The order of the levels of a one-electron model of Y⁵⁺

In the continuum in three dimensions, H = −½∇² + V(r) in atomic units, with V(r) = −(6 + 33/(1 + 3.5(e^(1.4r) − 1)))/r. The parameters are round model values. A level's label starts with its number of radial nodes plus ℓ + 1. In what order do the bound levels come, as 34 spin-½ particles fill them, and how short a proof does each step have?

Bounds are rounded outwards (lower ones down, upper ones up), and each staircase's heights away from the curve that it bounds, sometimes with an extra margin. Gaps between levels come from the printed numbers.

At a fixed energy ε, w = √r times the radial function obeys w″ = Qw in the variable ln r, with Q = (ℓ + ½)² + 2r²(V − ε). By Sturm's theorem its zeros count the sector's levels below ε, and raising Q can only remove zeros. So a staircase above Q can prove that one level is below ε, and a staircase below Q that the next is above. The table lists consecutive levels from a validated integration, leaving out the deepest, with the running number of states. It then gives the gap to the next level, between the middles of their intervals and relative to the lower one's binding energy, a separating ε, and the fewest steps found for the two staircases, with at most 60 each and round radii.

level | E between | states | gap | ε | steps
2s | −91.28 and −91.27 | 4 | 7.1% | – | none found
2p | −84.80 and −84.79 | 10 | 77% | −52 | 7 + 6
3s | −19.84 and −19.83 | 12 | 13% | – | none found
3p | −17.32 and −17.31 | 18 | 27% | −14 | 21 + 17
3d | −12.64 and −12.63 | 28 | 57% | −9 | 8 + 13
4s | −5.439 and −5.438 | 30 | 16% | – | none found
4p | −4.595 and −4.594 | 36 | 31% | −3.6 | 19 + 22
4d | −3.172 and −3.171 | 46 | 33% | −2.6 | 16 + 28
5s | −2.122 and −2.121 | 48 | 13% | – | none found
5p | −1.843 and −1.842 | 54 | – | – | –
In this model the 34 particles leave two places free in 4p.

Three of these pairs of staircases are written out below. On a step of height ±k², let a be k times its length in ln r. Then y = w′/w becomes k(y + k tanh a)/(k + y tanh a) for +k², and k(y − k tan a)/(k + y tan a) for −k². A finite first step starts w at y = k, and the last step adds a zero if it's entered with y < −k. A wall is an infinitely high step, which starts w at zero or ends the count. Each row gives the radius where a step ends, its height (proved in interval arithmetic), a, the new y and the zeros so far. The proof itself uses unrounded a and y.

For 2p < −52, Q = 2.25 − 12r + 104r² − 132r/(7e^(1.4r) − 5), and a staircase above Q must give at least one zero:
r | height | a | y | zeros
0.034 | 2.26 | – | 1.503 | 0
0.062 | 0.05 | 0.1343 | 0.8079 | 0
0.092 | −1.2 | 0.4323 | 0.2256 | 0
0.205 | −2.07 | 1.153 | −2.227 | 0
0.275 | −0.05 | 0.06569 | −6.500 | 0
0.47 | 12.3 | 1.880 | 4.100 | 1
∞ | wall | – | – | 1

For 3s > −52, Q = 0.25 − 12r + 104r² − 132r/(7e^(1.4r) − 5), and a staircase below Q must give at most two zeros:
r | height | a | y | zeros
0.0022 | 0.08 | – | 0.2828 | 0
0.0066 | −0.25 | 0.5493 | −0.01726 | 0
0.013 | −0.7 | 0.5672 | −0.5575 | 0
0.0245 | −1.43 | 0.7578 | −3.023 | 0
0.36 | −4.66 | 5.801 | −1.093 | 2
∞ | 2.19 | – | k ≈ 1.480 | 2

For 3p < −14, Q = 2.25 − 12r + 28r² − 132r/(7e^(1.4r) − 5), and a staircase above Q must give at least two zeros:
r | height | a | y | zeros
0.017 | 2.26 | – | 1.503 | 0
0.028 | 1.02 | 0.5040 | 1.166 | 0
0.038 | 0.32 | 0.1727 | 0.9335 | 0
0.049 | −0.27 | 0.1321 | 0.6979 | 0
0.058 | −0.86 | 0.1564 | 0.4932 | 0
0.068 | −1.3 | 0.1814 | 0.2632 | 0
0.078 | −1.76 | 0.1820 | 0.01835 | 0
0.091 | −2.18 | 0.2276 | −0.3227 | 0
0.105 | −2.68 | 0.2343 | −0.7486 | 0
0.125 | −3.15 | 0.3094 | −1.521 | 0
0.235 | −3.75 | 1.222 | 5.893 | 1
0.37 | −5.58 | 1.072 | 0.2783 | 1
0.43 | −5.02 | 0.3367 | −0.4849 | 1
0.49 | −4.17 | 0.2667 | −1.115 | 1
0.55 | −3.05 | 0.2017 | −1.694 | 1
0.61 | −1.68 | 0.1342 | −2.269 | 1
0.68 | 0.21 | 0.04978 | −2.980 | 1
0.78 | 3.44 | 0.2545 | −4.198 | 1
0.93 | 9.39 | 0.5390 | −8.257 | 1
1.4 | 36.2 | 2.461 | 6.602 | 2
∞ | wall | – | – | 2

For 3d > −14, Q = 6.25 − 12r + 28r² − 132r/(7e^(1.4r) − 5), and a staircase below Q must give no zeros:
r | height | a | y | zeros
0.07 | 2.15 | – | 1.466 | 0
0.096 | 1.14 | 0.3372 | 1.254 | 0
0.12 | 0.38 | 0.1376 | 1.047 | 0
0.14 | −0.14 | 0.05768 | 0.8827 | 0
0.16 | −0.58 | 0.1017 | 0.7199 | 0
0.18 | −0.94 | 0.1142 | 0.5609 | 0
0.205 | −1.29 | 0.1477 | 0.3651 | 0
0.235 | −1.59 | 0.1722 | 0.1387 | 0
0.38 | −1.84 | 0.6519 | −0.8316 | 0
0.43 | −1.52 | 0.1524 | −1.139 | 0
0.48 | −1.03 | 0.1116 | −1.433 | 0
0.54 | −0.34 | 0.06868 | −1.773 | 0
0.61 | 0.74 | 0.1049 | −2.145 | 0
0.7 | 2.31 | 0.2092 | −2.583 | 0
0.83 | 4.8 | 0.3732 | −3.108 | 0
1.15 | 9.27 | 0.9928 | −3.542 | 0
∞ | 24.42 | – | k ≈ 4.942 | 0

For 3d < −9, Q = 6.25 − 12r + 18r² − 132r/(7e^(1.4r) − 5), and a staircase above Q must give at least one zero:
r | height | a | y | zeros
0.09 | 6.26 | – | 2.502 | 0
0.145 | 1.28 | 0.5396 | 1.464 | 0
0.195 | −0.46 | 0.2009 | 0.9210 | 0
0.255 | −1.53 | 0.3318 | 0.3938 | 0
0.52 | −2.35 | 1.092 | −1.713 | 0
0.71 | 0.07 | 0.08240 | −3.617 | 0
1.1 | 9.58 | 1.355 | 39.59 | 1
∞ | wall | – | – | 1

For 4s > −9, Q = 0.25 − 12r + 18r² − 132r/(7e^(1.4r) − 5), and a staircase below Q must give at most three zeros:
r | height | a | y | zeros
0.0018 | 0.11 | – | 0.3317 | 0
0.0047 | −0.11 | 0.3183 | 0.1673 | 0
0.0085 | −0.39 | 0.3700 | −0.06792 | 0
0.013 | −0.71 | 0.3580 | −0.3951 | 0
0.019 | −1.12 | 0.4016 | −1.004 | 0
0.0295 | −1.79 | 0.5886 | −3.800 | 0
0.081 | −4.37 | 2.111 | −0.07886 | 1
0.12 | −5.76 | 0.9433 | −3.549 | 1
0.67 | −8.97 | 5.151 | 0.8052 | 3
0.83 | −6.58 | 0.5493 | −0.6418 | 3
1 | −3.62 | 0.3545 | −1.538 | 3
1.3 | 0.6 | 0.2032 | −2.298 | 3
∞ | 10.57 | – | k ≈ 3.251 | 3